A particle in an octomino with two partitions

A · · ·
B C D ·
E F G H

A to H are unit squares. Walls of zero thickness stand between C and D and between C and F. Bound the lowest eigenvalue λ of the continuum −∇² in the lettered region, with ψ = 0 on its walls. How is the kinetic energy shared between the directions?

Bounds, including the ranges in percent, are rounded outwards (lower ones down, upper ones up). Gaps and those ranges come from the printed bounds.

Enlarging the region lowers λ, so the enclosing 4×3 box gives λ ≥ π²(1/16 + 1/9) ≥ 1.713. Rounding it into a disc of the same area 8 also lowers it (Faber–Krahn), so λ ≥ 2.4048²π/8 ≥ 2.271. Along a wall-to-wall chord of length ℓ, the kinetic energy is at least π²/ℓ² per unit probability. Summed over the axis-parallel chords through a point, 1/ℓ² is 1/16 + 1/9 = 25/144 in E; 1/16 + 1/4 = 5/16 in G; 1/9 + 1/4 = 13/36 in B; 1/16 + 1 = 17/16 in F and H; 1/9 + 1 = 10/9 in A; 1/4 + 1 = 5/4 in C and D. So λ ≥ 25π²/144 ≥ 1.713.

The inscribed 4×1 rectangle EFGH gives λ ≤ 17π²/16 ≤ 10.49. A better trial state mixes the normalized ground states of four rectangles, each extended by zero: u₁ on EFGH (4×1, level 10.49), u₂ on ABE (1×3, level 10.97), u₃ on BC (2×1, level 12.34) and u₄ on DG (1×2, level 12.34). Where they overlap, (∫uᵢuⱼ, ∫∇uᵢ·∇uⱼ) is (0.0859, 0.148) for u₁u₂; (0.347, 1.08) for u₁u₄; (0.429, 1.54) for u₂u₃. These are rounded to the safe side, and ψ = 10u₁ + 9u₂ + 6u₃ + 6u₄ has ∫ψ² ≥ 356.434 and ∫|∇ψ|² ≤ 3148.61, so λ ≤ 8.834.

Hersch's method gives each shared edge its own number p, and adds p∫ψ² over that edge to the energy on one side and −p∫ψ² on the other, which changes nothing in total. Each square then separates into intervals with these Robin coefficients at their ends (∞ at walls), and λ is at least the lowest square's level. The table gives each interval's two coefficients and its ground state, with rounded constants and coordinates measured within the square, and adds up the exact levels, each rounded down.

square | x ends: ground state | y ends: ground state | level ≥
A | (∞, ∞): sin(πx) | (−1.9, ∞): sinh(1.80(1−y)) | 9.86 − 3.24 = 6.62
B | (∞, 1.9): sin(2.27x) | (0.3, 1.9): sin(1.23(1−y) + 0.58) | 5.14 + 1.52 = 6.66
C | (−1.9, ∞): sinh(1.80(1−x)) | (∞, ∞): sin(πy) | −3.24 + 9.86 = 6.62
D | (∞, ∞): sin(πx) | (−1.9, ∞): sinh(1.80(1−y)) | 9.86 − 3.24 = 6.62
E | (∞, 1.6): sin(2.20x) | (∞, −0.3): sin(1.35y) | 4.83 + 1.82 = 6.65
F | (−1.6, −0.3): cosh(1.74(1−x) − 0.17) | (∞, ∞): sin(πy) | −3.05 + 9.86 = 6.81
G | (0.3, 1.9): sin(1.23(1−x) + 0.58) | (∞, 1.9): sin(2.27y) | 1.52 + 5.14 = 6.66
H | (−1.9, ∞): sinh(1.80(1−x)) | (∞, ∞): sin(πy) | −3.24 + 9.86 = 6.62

Hence λ ≥ 6.62, set by A, C, D and H. Subdividing tightens this. Each row below uses the optimal p on its grid for the lower bound, and Rayleigh–Ritz with piecewise biquadratic functions for the upper one. Graded parts grow as 1:3:5:… from both ends.

parts per side | numbers p | functions | lower | upper | gap/upper | time
1 | 7 | 15 | 6.67 | 7.95 | 16% | 8 ms
2 equal | 46 | 93 | 6.79 | 7.73 | 12% | 20 ms
4 equal | 220 | 441 | 7.09 | 7.61 | 6.8% | 30 ms
8 equal | 952 | 1905 | 7.28 | 7.56 | 3.7% | 0.1 s
8 graded | 952 | 1905 | 7.40 | 7.52 | 1.6% | 0.1 s
16 graded | 3952 | 7905 | 7.469 | 7.505 | 0.48% | 0.5 s

The certificate's 6.62 closes 83% of the gap between Faber–Krahn's 2.271 and the upper bound 7.505.

Let T be the ground state's kinetic energy along the x axis. Multiplying that term by t is the same as dividing lengths along the axis by √t, and the new level is at most 7.505 + (t − 1)T.

t | lower | upper | hence
0.25 | 3.154 | 3.168 | T ≤ 5.81
0.64 | 5.677 | 5.716 | T ≤ 5.08
0.81 | 6.578 | 6.627 | T ≤ 4.88
1.21 | 8.210 | 8.268 | T ≥ 3.35
1.44 | 8.768 | 8.818 | T ≥ 2.87
4 | 11.392 | 11.423 | T ≥ 1.29

With 7.469 ≤ λ ≤ 7.505, T is 44% to 66% of λ along x (the best trial state has 56.1%).